The anatomy of a DQG certificate for FClN⁺, (12e, 9o)

The model geometry is Cs, with these bond lengths in Å: N–Cl 1.43; Cl–F 1.64. Angle: F–Cl–N 119°. H is the Coulomb Hamiltonian of 12 electrons in the 9 natural orbitals of a ¹A′ CASSCF/cc-pVDZ solution, with 10 inner orbitals (9 a′, 1 a″) kept full. This finite model is defined by its integrals in double precision, and its lower bounds say nothing about the continuum.

Orbitals (Cs labels; main atomic weights):
1 (a′): on F; F 2p 86%
2 (a″): π(Cl–F); F 2p 64%, Cl 3p 33%
3 (a′): σ(Cl–F); Cl 3p 49%, F 2p 27%
4 (a′): σ(N–Cl); N 2p 47%, Cl 3p 43%
5 (a″): mixed π; Cl 3p 39%, F 2p 30%
6 (a′): mixed; N 2p 49%, F 2p 44%
7 (a′): mixed; Cl 3p 38%, N 2p 30%, F 2p 25%
8 (a″): π*(N–Cl); N 2p 64%, Cl 3p 27%
9 (a′): σ*(N–Cl); Cl 3p 40%, N 2p 32%

The determinant Φ with occupations |222222000⟩ lies at −612.7270 hartree. E is H's lowest singlet eigenvalue, in millihartree (mEh) from there, and −E will be called the correlation energy. Which spin and symmetry blocks of the D, Q and G conditions carry the lower bound, and which squares hold its slack?

Energy bounds are rounded outwards (lower ones down, upper ones up). The gaps and percentages that follow come from the printed numbers, except the channels' shares in Φ and Ψ, which are rounded to add up to 100%.

⟨H⟩ is linear in the one- and two-electron density matrices (the moments), so its minimum under conditions that every state obeys is a lower bound, here certified in interval arithmetic. The minimizing moments are called the optimum. With annihilators a, occupations n = a†a and their total N, ⟨B†B⟩ ≥ 0 for any linear combination B of monomials aa (D), a†a† (Q) or a†a (G). For aaa (T1) or a†aa (T2), the three-electron terms cancel in ⟨B†B + BB†⟩ ≥ 0. T2′ is ⟨B†B + CC†⟩ ≥ 0, where C is of type a†aa and B adds single annihilators to it. The moments are spin-invariant, and obey the sum rules ⟨X(N − 12)⟩ = ⟨XS_z⟩ = 0 for X = 1 or a†a. So the 12 electrons form 21 singlet and 45 triplet pairs, and the 6 holes 6 and 9. The singlet operators are P(p,q) = (a_p↑a_q↓ + a_q↑a_p↓)/√2, P(p,p) = a_p↑a_p↓ and C(p,q) = (a†_p↑a_q↑ + a†_p↓a_q↓)/√2, and the triplets are represented by R(p,q) = a_p↑a_q↑ and M(p,q) = a†_p↑a_q↓. Each condition thus splits into a singlet and a triplet channel, which are matrices with a row for each operator.

Full CI (1,292 ¹A′ functions) gives a state Ψ with the leading weights |222222000⟩ 0.880, |222220200⟩ 0.026, |222211110⟩ 0.024, |222202020⟩ 0.013, |222112011⟩ 0.0077, |222121101⟩ 0.0057 and occupations 1.993, 1.981, 1.975, 1.971, 1.929, 1.894, 0.127, 0.094, 0.036. Ψ proves E ≤ −171.419 and is numerically exact, so a lower bound's gap to that is its own slack. DQG gives E ≥ −184.50 in 0.9 s, a gap of 13.081 mEh, or 7.6% of the correlation energy.

The multipliers found write H − L = Σ w B†B, with L the bound and w ≥ 0 in mEh, up to the sum rules and the spin average. So in Φ the squares add up to −L = 184.5 mEh. These are the largest, with the leading terms of each normalized B (all such details are uncertified).
block | terms of B that annihilate Φ | its other terms | w | ⟨B†B⟩ in Φ | product
G singlet A′ | 0.49 C(6,7) − 0.39 C(4,9) + 0.33 C(5,8) + … | −0.20 C(4,4) + 0.19 C(7,6) + 0.15 C(1,1) + 0.15 C(8,5) + 0.13 C(2,2) + … | 1524 | 0.065 | 99.1
G singlet A′ | 0.55 C(3,7) − 0.51 C(4,9) − 0.33 C(1,9) + … | −0.12 C(6,6) + 0.12 C(7,3) + 0.09 C(3,3) + 0.09 C(8,5) + 0.09 C(8,2) + … | 1044 | 0.041 | 42.8
Q singlet A′ | 0.62 P†(3,3) + 0.47 P†(6,6) − 0.39 P†(3,6) + … | 0.14 P†(7,7) + 0.04 P†(8,8) + 0.04 P†(9,9) | 307 | 0.022 | 6.75
Q singlet A′ | 0.51 P†(4,4) + 0.49 P†(3,6) + 0.41 P†(5,5) + … | 0.11 P†(8,8) + 0.08 P†(9,9) + 0.02 P†(7,9) + … | 256 | 0.018 | 4.61
That is 83% of the sum.

In Ψ they add up to the gap, and the bound would be exact if every B annihilated Ψ. These are the largest there.
block | terms of B that annihilate Φ | its other terms | w | ⟨B†B⟩ in Ψ | product
G singlet A′ | 0.49 C(6,7) − 0.39 C(4,9) + 0.33 C(5,8) + … | −0.20 C(4,4) + 0.19 C(7,6) + 0.15 C(1,1) + 0.15 C(8,5) + 0.13 C(2,2) + … | 1524 | 0.0013 | 1.98
G singlet A′ | 0.55 C(3,7) − 0.51 C(4,9) − 0.33 C(1,9) + … | −0.12 C(6,6) + 0.12 C(7,3) + 0.09 C(3,3) + 0.09 C(8,5) + 0.09 C(8,2) + … | 1044 | 0.0010 | 1.04
G singlet A′ | 0.61 C(3,9) + 0.50 C(7,9) − 0.34 C(4,7) + … | 0.03 C(9,3) + 0.02 C(2,2) − 0.02 C(5,5) + 0.02 C(7,3) + 0.01 C(1,1) + … | 318 | 0.0022 | 0.700
G singlet A′ | 0.68 C(4,9) + 0.46 C(3,7) + 0.31 C(5,8) + … | 0.10 C(3,3) − 0.10 C(4,4) + 0.05 C(6,6) − 0.05 C(1,1) + 0.04 C(8,5) + … | 303 | 0.0018 | 0.545
That is 33% of the sum.

Each channel's share of those two sums, over all its squares before rounding, and the bound without it:
channel | rows | in Φ | in Ψ | E ≥ without it | factor on the gap
D singlet | 45 | 3% | 5% | −187.41 | ×1.22
D triplet | 36 | < 1% | < 1% | −184.50 | ×1.00
Q singlet | 45 | 12% | 14% | −210.5 | ×2.99
Q triplet | 36 | 2% | 12% | −198.5 | ×2.07
G singlet | 81 | 79% | 58% | −1047 | ×66.9
G triplet | 81 | 4% | 11% | −188.68 | ×1.32

Without the G singlet, the optimum violates G, for example on orbitals 4 [σ(N–Cl)], 6, 7 [mixed] and 9 [σ*(N–Cl)]. Take B₁ = a†₇↑a₆↑, B₂ = a†₆↓a₇↓ and B₃ = a†₄↑a₉↑.
rounded mean of | Ψ | optimum
B₁†B₁ = n₆↑(1−n₇↑) = n₆↑ − n₆↑n₇↑ | 0.934 | 0.682
B₂†B₂ = (1−n₆↓)n₇↓ = n₇↓ − n₆↓n₇↓ | 0.050 | 0.268
B₃†B₃ = (1−n₄↑)n₉↑ = n₉↑ − n₄↑n₉↑ | 0.014 | 0.193
B₁†B₂ = a†₆↑a₇↑a†₆↓a₇↓ = a†₆↑a†₆↓a₇↓a₇↑ | −0.159 | −0.386
B₁†B₃ = a†₆↑a₇↑a†₄↑a₉↑ = −a†₄↑a†₆↑a₉↑a₇↑ | 0.034 | 0.318
B₂†B₃ = a†₇↓a₆↓a†₄↑a₉↑ = −a†₄↑a†₇↓a₉↑a₆↓ | −0.013 | 0.023
For B = B₁ + B₂ − B₃, the last column gives ⟨B†B⟩ = 0.682 + 0.268 + 0.193 − 2×0.386 − 2×0.318 − 2×0.023 = −0.311, against 0.638 in Ψ.

Without the Q singlet, the optimum violates Q, for example on orbitals 3 [σ(Cl–F)] and 6, 7 [mixed]. Take B₁ = a†₇↑a†₇↓, B₂ = a†₆↑a†₆↓ and B₃ = a†₃↑a†₃↓.
rounded mean of | Ψ | optimum
B₁†B₁ = (1−n₇↑)(1−n₇↓) = 1 − n₇↑ − n₇↓ + n₇↑n₇↓ | 0.912 | 0.896
B₂†B₂ = (1−n₆↑)(1−n₆↓) = 1 − n₆↑ − n₆↓ + n₆↑n₆↓ | 0.032 | 0.033
B₃†B₃ = (1−n₃↑)(1−n₃↓) = 1 − n₃↑ − n₃↓ + n₃↑n₃↓ | 0.004 | 0.002
B₁†B₂ = a₇↓a₇↑a†₆↑a†₆↓ = a†₆↑a†₆↓a₇↓a₇↑ | −0.159 | −0.197
B₁†B₃ = a₇↓a₇↑a†₃↑a†₃↓ = a†₃↑a†₃↓a₇↓a₇↑ | −0.057 | −0.106
B₂†B₃ = a₆↓a₆↑a†₃↑a†₃↓ = a†₃↑a†₃↓a₆↓a₆↑ | 0.010 | −0.022
For B = B₁ + 2B₂ + 2B₃, the last column gives ⟨B†B⟩ = 0.896 + 4×0.033 + 4×0.002 − 4×0.197 − 4×0.106 − 8×0.022 = −0.352, against 0.272 in Ψ.

Without the Q triplet, the optimum violates Q, for example on orbitals 5 [mixed π] and 8 [π*(N–Cl)]. For B = a†₅↑a†₈↑, B†B = (1−n₅↑)(1−n₈↑) = 1 − n₅↑ − n₈↑ + n₅↑n₈↑ has the mean 0.001 in Ψ, but −0.006 in that optimum.

Without the G triplet, the optimum violates G, for example on orbitals 4 [σ(N–Cl)] and 9 [σ*(N–Cl)]. Take B₁ = a†₄↑a₄↓ and B₂ = a†₉↑a₉↓.
rounded mean of | Ψ | optimum
B₁†B₁ = (1−n₄↑)n₄↓ = n₄↓ − n₄↑n₄↓ | 0.0100 | 0.0090
B₂†B₂ = (1−n₉↑)n₉↓ = n₉↓ − n₉↑n₉↓ | 0.0125 | 0.0065
B₁†B₂ = a†₄↓a₄↑a†₉↑a₉↓ = a†₄↓a†₉↑a₉↓a₄↑ | −0.0089 | −0.0092
In the last column the cross term's size exceeds the Cauchy–Schwarz limit √(0.0090×0.0065) = 0.0076. For B = B₁ + B₂, ⟨B†B⟩ = 0.0090 + 0.0065 − 2×0.0092 = −0.0029, against 0.0047 in Ψ.

Without the D singlet, the optimum violates D, for example on orbitals 6, 7 [mixed] and 8 [π*(N–Cl)]. Take B₁ = a₆↓a₆↑, B₂ = a₇↓a₇↑ and B₃ = a₈↓a₈↑.
rounded mean of | Ψ | optimum
B₁†B₁ = n₆↑n₆↓ | 0.926 | 0.920
B₂†B₂ = n₇↑n₇↓ | 0.039 | 0.039
B₃†B₃ = n₈↑n₈↓ | 0.022 | 0.026
B₁†B₂ = a†₆↑a†₆↓a₇↓a₇↑ | −0.159 | −0.184
B₁†B₃ = a†₆↑a†₆↓a₈↓a₈↑ | −0.034 | −0.061
B₂†B₃ = a†₇↑a†₇↓a₈↓a₈↑ | 0.008 | −0.012
For B = B₁ + 3B₂ + 2B₃, the last column gives ⟨B†B⟩ = 0.920 + 9×0.039 + 4×0.026 − 6×0.184 − 4×0.061 − 12×0.012 = −0.117, against 0.371 in Ψ.

Dropping a single symmetry block of G gives these lower bounds, and factors on the gap.
symmetry | rows | singlet | triplet
A′ | 45 | −1047 (×66.9) | −188.33 (×1.29)
A″ | 36 | −189.28 (×1.37) | −184.81 (×1.02)

Adding three-index channels to DQG, one at a time:
added | rows | E ≥ | gap closed | seconds
T1 doublet | 240 | −181.88 | 20% | 2.2
T1 quartet | 84 | −184.30 | 1.5% | 1.3
T2′ doublet | 738 | −172.492 | 92% | 15
T2′ quartet | 324 | −179.34 | 39% | 2.5
all four | 1386 | −172.492 | 92% | 19